Cutting a C₁₉H₁₁ radical with one pentagon, three hexagons and one heptagon into fragments: lower bounds in the Hubbard model

The molecule is C₁₉H₁₁, with the SMILES [CH]1c2cccc3c2-c2c1ccc1cccc(c21)C=C3. Its 19 carbons, numbered in that order, have one π orbital each, and the 23 bonds are 1–2–…–17, 18–19, 1–9, 2–7, 6–19, 8–17, 12–17 and 16–18. The Hamiltonian is H = −t Σ hᵢⱼ + U Σ nᵢ↑nᵢ↓, where hᵢⱼ = Σσ (c†ᵢσ cⱼσ + h.c.) hops along a bond. Here t = 1 and U = 2, so energies are in units of t.

We bound E₀, the lowest energy of this finite lattice model with 19 π electrons, using interacting pieces of at most seven atoms.

Bounds are rounded outwards (lower ones down, upper ones up), unless marked “about”. Gaps and percentages come from the printed numbers.

From above, the best determinant found gives −17.037 and a matrix-product state of bond dimension 200 gives E₀ ≤ −18.136, with a hopping energy of −25.1. For a lower bound, put xᵢ = nᵢ − 1 and qᵢ = xᵢ²/2. Since Σxᵢ = 0, the on-site terms equal 2Σqᵢ, and any multiple μΣxᵢ can be subtracted. If H is cut into pieces, E₀ is at least the sum of their lowest eigenvalues, each taken over all electron numbers N and spins S (Anderson's bound).

Start with the stars (an atom and its neighbours). Each term is shared equally among those of the 19 pieces that contain it. Here μ = 0. Like pieces share a row.

piece | how many | N, S | energy ≥
−(1/2)(h₁₂ + h₂₃ + h₂₇) + (2/3)(q₁ + q₃) + (1/2)(q₂ + q₇) | 5 | 4, 1 | −1.3877
−(1/2)(h₁₂ + h₁₉) + (2/3)q₁ + (1/2)(q₂ + q₉) | 1 | 3, 1/2 | −1.0971
−(1/2)(h₂₃ + h₃₄) + (1/2)q₂ + (2/3)(q₃ + q₄) | 8 | 3, 1/2 | −1.0743
−(1/2)(h₂₇ + h₆₇ + h₇₈) + (1/2)(q₂ + q₆ + q₇ + q₈) | 3 | 4, 1 | −1.4242
−(1/2)(h₃₄ + h₄₅) + (2/3)(q₃ + q₄ + q₅) | 2 | 3, 1/2 | −1.0513

So E₀ ≥ −5×1.3877 − 1.0971 − 8×1.0743 − 3×1.4242 − 2×1.0513 = −23.0052. The pieces' ground states disagree: ⟨h₂₃⟩ is 1.11 in {1, 2, 3, 7} but 1.41 in {2, 3, 4} (the trial state has 1.11), and ⟨q₇⟩ is 0.114 in {7, 8, 9, 17} but 0.222 in {2, 6, 7, 8} (the trial state has 0.195). Moving a little of a term to the piece where it contributes the higher energy raises the sum.

The next table tunes the shares, then adds a free-electron piece that spans the whole graph (its minimum is −Σ|one-electron levels|), and then lets overlapping pieces trade terms Sᵢ·Sⱼ, xᵢxⱼ and longer hops that cancel in the sum. Each entry has its own tuned μ.

pieces | how many | atoms in each | equal | tuned | free piece | trades | gap/hopping energy | seconds
bonds | 23 | 2 | −37.50 | −37.48 | −24.26 | −24.26 | 24% | 5.1
stars | 19 | 3–4 | −23.01 | −21.17 | −20.89 | −20.76 | 10% | 9.3
connected triples | 35 | 3 | −25.71 | −24.41 | −21.84 | −21.72 | 14% | 16
pentagons, hexagons and heptagons | 5 | 5–7 | −21.99 | −21.50 | −20.47 | −20.26 | 8.5% | 66
connected sets of four | 62 | 4 | −25.99 | −20.94 | −20.68 | −19.96 | 7.3% | 180
bonds with all their neighbours | 23 | 4–6 | −23.08 | −20.71 | −20.45 | −19.20 | 4.2% | 110

For the bonds with all their neighbours, the three steps remove 48%, 5% and 25% of the equal shares' gap. The connected sets of four end above the pentagons, hexagons and heptagons, although the latter have up to seven atoms. Without the free piece, the tuned bonds do worse than simply dropping U, which gives about −26.43.

Here is a whole certificate on the pentagons, hexagons and heptagons, with the shares from the column “free piece” rounded. Here μ = 0. A piece's slack is its mean in the trial state less its bound.

piece | copies | N, S | energy ≥ | slack
−0.5(h₁₂ + h₁₉) − 0.3(h₂₇ + h₇₈ + h₈₉) + 2q₁ + 1.1(q₂ + q₉) + q₇ + 0.8q₈ | 1 | 5, 1/2 | −1.209 | 0.438
−0.5(h₂₃ + h₅₆) − 0.1(h₂₇ + h₆₇) − 0.9(h₃₄ + h₄₅) + 0.9q₂ + 2(q₃ + q₄ + q₅) + 0.8q₆ + 0.1q₇ | 1 | 6, 0 | −2.408 | 0.252
−0.3(h₆₇ + h₇₈) − 0.6(h₆,₁₉ + h₁₆,₁₈) − 0.4(h₈,₁₇ + h₁₆,₁₇) − 0.9h₁₈,₁₉ + 1.2(q₆ + q₁₆) + 0.9q₇ + q₈ + 1.5q₁₇ + 2(q₁₈ + q₁₉) + 0.1(x₁₈ + x₁₉) | 1 | 7, 1/2 | −2.492 | 0.596
−0.1(h₈₉ + h₈,₁₇) − 0.5h₉,₁₀ − 0.8h₁₀,₁₁ − 0.6h₁₁,₁₂ − 0.3h₁₂,₁₇ + 0.2q₈ + 0.9q₉ + 2(q₁₀ + q₁₁) + 1.2q₁₂ + 0.6q₁₇ − 0.1(x₈ + x₉ + x₁₁) | 1 | 6, 0 | −1.836 | 0.374
−0.5h₁₂,₁₃ − 0.1h₁₂,₁₇ − 0.9(h₁₃,₁₄ + h₁₄,₁₅) − 0.6h₁₅,₁₆ + 0.8(q₁₂ + q₁₆) + 2(q₁₃ + q₁₄ + q₁₅) − 0.1q₁₇ | 1 | 6, 0 | −2.486 | 0.211
−0.5(h₁₂ + h₁₉ + h₂₃ + h₅₆ + h₈,₁₇ + h₉,₁₀ + h₁₂,₁₃) − 0.6(h₂₇ + h₆₇ + h₈₉ + h₁₂,₁₇ + h₁₆,₁₇) − 0.1(h₃₄ + h₄₅ + h₁₃,₁₄ + h₁₄,₁₅ + h₁₈,₁₉) − 0.4(h₆,₁₉ + h₇₈ + h₁₁,₁₂ + h₁₅,₁₆ + h₁₆,₁₈) − 0.2h₁₀,₁₁ + 0.1(x₈ + x₉ + x₁₁) − 0.1(x₁₈ + x₁₉) | 1 | free | −10.186 | 0.611

So E₀ ≥ −1.209 − 2.408 − 2.492 − 1.836 − 2.486 − 10.186 = −20.617. The slacks add up to 2.482, which is this certificate's gap up to rounding, and 25% of that lies in the free piece. The best entry in the table of all the cuts gives −19.20 ≤ E₀ ≤ −18.136.